Free energy of a sixteen-vertex model on the square lattice

Each edge of the infinite square lattice is empty (0) or carries a bond (1). A vertex has Boltzmann weight 3 with no bond; 2 with one bond, two bonds at a right angle or three bonds; 1 with four bonds; and is otherwise forbidden. Bound κ = lim Z^(1/N), where Z sums these weights on a rectangle of N vertices, with the outgoing edges free. The free energy per vertex is −kT ln κ.

Bounds are rounded outwards (lower ones down, upper ones up). Gaps and percentages come from the printed numbers.

Let λₙ and μₙ be the growth factors of Z per row on an open strip and on a cylinder, with rows of n vertices. Building Z column by column instead uses a matrix S that is symmetric, because the weights are mirror symmetric. Rayleigh's principle for S, with half of a strip as trial vector, gives κ^(n−m) ≥ λₙ/λₘ for even m < n, and tr Sⁿ gives κⁿ ≤ μₙ for even n (Calkin–Wilf).

Each growth factor is the top eigenvalue of a transfer matrix T, in which a row stands for the n edges that lead to the next. Rows equivalent under spatial symmetry form one class. Entry (i, j) sums the weights of all rows of class j that can follow one of class i. Rows that are forbidden, or that nothing can follow, are left out.

With no vertices a row is one free edge, so λ₀ = 2.
Strip of 1, on 0, 1: T = [7 8; 8 5], so λ₁ = 6 + √65 ≈ 14.062.
Strip of 2, on 00, 01, 11: T = [29 56 32; 28 48 20; 32 40 13] has the characteristic factor x³ − 90x² − 999x + 2960, so λ₂ ≈ 99.720.
Cylinder of 2, joined both ways round, on 00, 01, 11: T = [17 28 16; 14 24 10; 16 20 9] has the characteristic factor x³ − 50x² − 71x + 440, so μ₂ ≈ 51.218.
Strip of 3, on 000, 001, 010, 011, 101, 111: T = [115 232 98 224 112 128; 116 180 112 198 64 80; 98 224 44 128 128 80; 112 198 64 124 80 52; 112 128 128 160 36 50; 128 160 80 104 50 33] maps (56, 47, 44, 40, 39, 36) to (39592, 33180, 30944, 28346, 27524, 25506), so 30944/44 ≤ λ₃ ≤ 28346/40. Numerically, λ₃ ≈ 706.58.
Cylinder of 3, on 000, 001, 011, 111: T = [63 174 168 64; 58 140 128 40; 56 128 100 26; 64 120 78 13] maps (47, 37, 32, 29) to (16631, 13162, 11322, 10321), so 11322/32 ≤ μ₃ ≤ 10321/29. Numerically, μ₃ ≈ 354.76.
Strip of 4, on 0000, 0001, 0010, 0011, 0101, 0110, 0111, 1001, 1011, 1111: T = [461 920 812 928 784 392 896 464 896 512; 460 732 856 738 672 448 792 272 536 320; 406 856 588 720 624 224 536 448 768 320; 464 738 720 696 536 280 502 280 496 208; 392 672 624 536 608 256 480 256 464 200; 392 896 448 560 512 160 352 512 640 208; 448 792 536 502 480 176 316 320 408 132; 464 544 896 560 512 512 640 160 320 200; 448 536 768 496 464 320 408 160 300 130; 512 640 640 416 400 208 264 200 260 85] maps (59, 49, 46, 42, 38, 40, 36, 41, 35, 32) to (293103, 245500, 230642, 211026, 191032, 199736, 179260, 205904, 175196, 161524), so 293103/59 ≤ λ₄ ≤ 161524/32. Numerically, λ₄ ≈ 5007.0.
Cylinder of 4, on 0000, 0001, 0011, 0101, 0111, 1111: T = [257 920 928 392 896 256; 230 776 720 312 652 160; 232 720 632 256 496 104; 196 624 512 288 464 100; 224 652 496 232 360 66; 256 640 416 200 264 49] maps (39, 31, 27, 24, 23, 21) to (98991, 78310, 68168, 60496, 57574, 52957), so 57574/23 ≤ μ₄ ≤ 98991/39. Numerically, μ₄ ≈ 2522.6.

Each eigenvalue lies between a Rayleigh quotient and the largest ratio (Tv)ᵢ/vᵢ of a positive vector (Collatz–Wielandt), and what follows uses those enclosures unrounded, or the exact values. The table takes the best m, and gives the least gap so far in ln κ over the estimated entropy, Δ ≈ 1.22 per vertex.
n | m | κ ≥ | κ ≤ | gap/Δ | time
1 | 0 | 7.0311 | – | – | <0.01 s
2 | 0 | 7.0611 | 7.1568 | 1.1% | <0.01 s
3 | 2 | 7.0856 | – | 0.82% | <0.01 s
4 | 2 | 7.0859 | 7.0871 | 0.014% | <0.01 s
5 | 4 | 7.08618 | – | 0.011% | <0.01 s
6 | 4 | 7.086192 | 7.086210 | 0.00021% | <0.01 s
7 | 6 | 7.086194 | – | 0.00019% | <0.01 s
8 | 6 | 7.08619493 | 7.08619528 | 4.0×10⁻⁶% | <0.01 s
9 | 8 | 7.08619495 | – | 3.8×10⁻⁶% | <0.01 s
10 | 8 | 7.0861949597 | 7.0861949676 | 9.1×10⁻⁸% | 0.02 s

Parity matters here: λ₂/λ₁ = 7.0913 exceeds κ and μ₃^(1/3) = 7.0791 is below κ. In ln κ, the row n = 4 lies 0.0034% of Δ below the best lower bound and 0.010% above the best upper one, whereas the naive λ₄^(1/4) = 8.412 lies 14% above the upper.

Altogether 1.9581485194 ≤ ln κ ≤ 1.9581485206. Averaging each vertex weight independently, like Pauling, gives κ ≈ 4 × 28/16 = 7.0000, whose logarithm lies 1.0% of Δ below the lower bound.